Ranking four arrangements of LiH₃⁴⁺ at R = 2.5 bohr

Two electrons (three for doublets and quartets) move in the continuum around fixed charges Z = 3, 1, 1 and 1. In atomic units Ĥ is the sum of h = −∇²/2 − ΣZ/r for each electron and the Coulomb energies among the electrons and among the centres. With R = 2.5, the shapes are:
(a) H(1), Li, H(2) and H(3) lie on a line in that order, with spacing R (C∞v)
(b) Li, H(1), H(2) and H(3) lie on a line in that order, with spacing R (C∞v)
(c) H(1), H(2) and H(3) form an equilateral triangle, at a distance R from Li at its centre (D3h)
(d) Li, H(1), H(2) and H(3) form a regular tetrahedron of edge R (C3v)
How are their lowest singlets, triplets, doublets and quartets ordered?

Bounds are rounded outwards (lower ones down, upper ones up). Widths come from the printed bounds.

Each shape's own Coulomb energy, and certified bounds on its lowest one-electron levels, are:

shape | centres' energy | lower bounds on the levels of h
(a) | 1/2.5 + 2·3/2.5 + 1/5 + 3/5 + 1/7.5 ≈ 3.733 | 1σ −5.502, 2σ −2.388, 3σ −2.211
(b) | 2·1/2.5 + 3/2.5 + 1/5 + 3/5 + 3/7.5 = 3.2 | 1σ −5.251, 2σ −2.325, 3σ −1.892
(c) | 3·3/2.5 + 3·1/4.33 ≈ 4.293 | 1a₁′ −5.710, 1e′ −2.418, 2a₁′ −2.379
(d) | 3·1/2.5 + 3·3/2.5 = 4.8 | 1a₁ −5.706, 2a₁ −2.888, 1e −2.436

The electrons' repulsion is positive, so filling those levels gives a lower bound, called bare. Bazley's bound restores part of the repulsion, by the Cauchy–Schwarz inequality 1/r₁₂ ≥ (Q r₁₂ Q)⁻¹ on a set Q of orbital pairs. Correlated Gaussians give the upper bound. If that lies below Bazley's bound ρ on the next level of the same symmetry (or a later one, if several are treated together), their residual, weighted by the inverse kinetic energy, gives a third lower bound (Temple and Lehmann). The lowest singlet has no node and so is totally symmetric, while for other spins the lower bounds are taken over every symmetry and Gaussians are tried in the likeliest. The leading configurations' weights are uncertified. Energies below include the centres' own, unrounded. Each enclosure's width is divided by the difference between the table's highest and lowest upper bounds, and braces group overlapping enclosures.

singlet | lowest found | bare | Bazley | best enclosure | width
(a) | ¹Σ⁺ (1σ)² 96% | −7.271 | −5.701 | [−5.5479618, −5.5479447] | 0.0026%
(b) | ¹Σ⁺ (1σ)² 96% | −7.302 | −5.727 | [−5.55196468, −5.55195503] | 0.0015%
(c) | ¹A₁′ (1a₁′)² 96% | −7.128 | −5.547 | [−5.38794346, −5.38793852] | 0.00075%
(d) | ¹A₁ (1a₁)² 96% | −6.612 | −5.054 | [−4.8965996, −4.8965829] | 0.0025%

So (b) < (a) < (c) < (d), with (b) the lowest of these by at least 0.00399323. Of 6 comparisons with the upper bounds, the bare bounds settle 0, Bazley's 5 and the best 6. Without the centres' energy the order is (d) < (c) < (a) < (b).

triplet | lowest found | bare | Bazley | best enclosure | width
(a) | ³Σ⁺ 1σ 2σ 89% | −4.157 | −3.666 | [−3.659207, −3.658776] | 0.065%
(b) | ³Σ⁺ 1σ 2σ 88% | −4.376 | −3.944 | [−3.924374, −3.924034] | 0.051%
(c) | ³A₁′ 1a₁′ 2a₁′ 96% | −3.836 | −3.279 | [−3.260841, −3.260720] | 0.018%
(d) | ³A₁ 1a₁ 2a₁ 97% | −3.794 | −3.278 | [−3.269330, −3.269203] | 0.019%

So (b) < (a) < (d) < (c), with (b) the lowest of these by at least 0.264827. Of 6 comparisons with the upper bounds, the bare bounds settle 2, Bazley's 5 and the best 6. Without the centres' energy the order is (d) < (c) < (a) < (b).

doublet | lowest found | bare | Bazley | best enclosure | width
(a) | ²Σ⁺ | −9.659 | −7.192 | [−7.0733, −7.0325] | 11%
(b) | ²Σ⁺ | −9.627 | −7.295 | [−7.2156, −7.1163] | 27%
(c) | ²A₁′ | −9.546 | −6.928 | [−6.911, −6.7543] | 43%

No doublet was sought for (d). For the others (b) < (a) < (c), with (b) the lowest of these by at least 0.0430. Of 3 comparisons with the upper bounds, the bare bounds settle 0, Bazley's 2 and the best 3. Without the centres' energy the order is (c) < (a) < (b).

quartet | lowest found | bare | Bazley | best enclosure | width
(a) | ⁴Σ⁺ | −6.368 | −5.120 | [−5.120, −5.1044] | 3.5%
(b) | ⁴Σ⁺ | −6.268 | −5.270 | [−5.270, −5.2425] | 6.2%
(c) | ⁴E′ | −6.254 | −4.830 | [−4.8291, −4.8021] | 6.1%

No quartet was sought for (d). For the others (b) < (a) < (c), with (b) the lowest of these by at least 0.1225. Of 3 comparisons with the upper bounds, the bare bounds settle 0, Bazley's 3 and the best 3. Without the centres' energy the order is (c) < (a) < (b).